A waveguide of width 3 with three bulges

x | 0 | 4 | 10 | 16 | 18 | 21 | 24 | 27 | 29
ceiling | 3 | 6 | 1 | 4 | 2 | 1 | 3 | 4 | −1
floor | 0 | 1 | −1 | −1 | −1 | −3 | −2 | −2 | −4

Two hard walls run straight between these heights, and level beyond them. Bound the eigenvalues λₙ of −∇² below the continuum.

Bounds are rounded outwards (lower ones down, upper ones up), and all levels with the potential V are rounded down. Gaps and percentages come from the printed numbers.

The continuum's edge is π²/9 = 1.096623. A cross-section of width w costs at least V = π²/w², so the lowest level of −f″ + Vf is a lower bound. Trial states f(x) times the local transverse ground state instead see W = V + (π²(a² + ab + b²)/3 + (a − b)²/4)/w², where a and b are the floor's and ceiling's slopes. So every level of −f″ + Wf is an upper bound (Born–Huang).

x | w | a, b | Ww²
0 to 4 | 3 to 5 | 1/4, 3/4 | 61π²/48 + 1/16 = 12.61
4 to 10 | 5 to 2 | −1/3, −5/6 | 49π²/36 + 1/16 = 13.50
10 to 16 | 2 to 5 | 0, 1/2 | 13π²/12 + 1/16 = 10.75
16 to 18 | 5 to 3 | 0, −1 | 4π²/3 + 1/4 = 13.41
18 to 21 | 3 to 4 | −2/3, −1/3 | 34π²/27 + 1/36 = 12.46
21 to 24 | 4 to 5 | 1/3, 2/3 | 34π²/27 + 1/36 = 12.46
24 to 27 | 5 to 6 | 0, 1/3 | 28π²/27 + 1/36 = 10.26
27 to 29 | 6 to 3 | −1, −5/2 | 17π²/4 + 9/16 = 42.51

At the energy edge − κ², the solution that decays on the left starts with f′/f = κ. By Sturm, a level lies lower exactly if f has a node or ends with f′/f < −κ. In unit steps, integrate with each step's least V at κ = 0.82, and with its largest W at κ = 0.67. The integration carries unrounded values.

to x | w there | least V | f′/f | largest W | f′/f
1 | 7/2 | 0.806 | 0.670 | 1.401 | 0.829
2 | 4 | 0.617 | 0.522 | 1.029 | 0.672
3 | 9/2 | 0.487 | 0.386 | 0.788 | 0.491
4 | 5 | 0.395 | 0.257 | 0.622 | 0.311
5 | 9/2 | 0.395 | 0.180 | 0.666 | 0.252
6 | 4 | 0.487 | 0.206 | 0.844 | 0.352
7 | 7/2 | 0.617 | 0.324 | 1.102 | 0.572
8 | 3 | 0.806 | 0.515 | 1.500 | 0.857
9 | 5/2 | 1.097 | 0.750 | 2.159 | 1.193
10 | 2 | 1.579 | 1.031 | 3.374 | 1.632
11 | 5/2 | 1.579 | 1.069 | 2.689 | 1.440
12 | 3 | 1.097 | 0.863 | 1.721 | 1.079
13 | 7/2 | 0.806 | 0.680 | 1.195 | 0.805
14 | 4 | 0.617 | 0.525 | 0.878 | 0.583
15 | 9/2 | 0.487 | 0.388 | 0.672 | 0.385
16 | 5 | 0.395 | 0.257 | 0.531 | 0.188
17 | 4 | 0.395 | 0.181 | 0.838 | 0.312
18 | 3 | 0.617 | 0.309 | 1.490 | 0.784
19 | 10/3 | 0.888 | 0.562 | 1.384 | 0.844
20 | 11/3 | 0.734 | 0.558 | 1.121 | 0.724
21 | 4 | 0.617 | 0.485 | 0.926 | 0.589
22 | 13/3 | 0.526 | 0.397 | 0.779 | 0.457
23 | 14/3 | 0.453 | 0.305 | 0.663 | 0.325
24 | 5 | 0.395 | 0.211 | 0.572 | 0.185
25 | 16/3 | 0.347 | 0.108 | 0.411 | −0.061
26 | 17/3 | 0.307 | −0.012 | 0.361 | −0.406
27 | 6 | 0.274 | −0.172 | 0.320 | −1.427
28 | 9/2 | 0.274 | −0.404 | 2.099 | −38.0
29 | 3 | 0.487 | −0.566 | 4.723 | node

The first ends above −0.82 with no node, so no level is below 0.4242. The second has a node, so λ₁ ≤ 0.6478. These and finer steps give these levels, where with V only the first is a bound:

step | levels with V | with W
1 | 0.4320, 0.5840, 0.6078, 0.7109, 0.9455, 0.9631 | 0.6409, 0.9000, 0.9216, 1.0785
1/4 | 0.4580, 0.6231, 0.6658, 0.7523, 1.0061, 1.0243 | 0.6037, 0.8234, 0.8261, 1.0165
1/32 | 0.4668, 0.6363, 0.6851, 0.7662, 1.0242, 1.0429 | 0.5944, 0.7996, 0.8078, 1.0003

Cutting off a lead 1.5 widths down with a Robin wall of coefficient κ leaves a tail that costs at least its threshold minus κ². So λₙ is at least the smaller of that and the cut region's n-th level, which finite elements bound by Lehmann–Goerisch. The same functions, with tails that decay at the rate κ, give upper bounds. Binding is the edge minus the upper bound.

n | κ | lower | upper | binding/edge | gap/binding
1 | 0.7302 | 0.563219 | 0.563221 | 48.6% | 0.00037%
2 | 0.5903 | 0.748070 | 0.748072 | 31.8% | 0.00057%
3 | 0.5785 | 0.761841 | 0.761843 | 30.5% | 0.00060%
4 | 0.425 | 0.915901 | 0.915910 | 16.5% | 0.0050%

Neumann cuts at x = 0 and 29 leave level 5 at or above 1.136, so exactly four levels lie below the edge. Of the binding energies of the first four, in steps of 1/32, V gives 118%, 132%, 123% and 183%, and W gives 94%, 85%, 86% and 53%. The stepped V also has two spurious levels.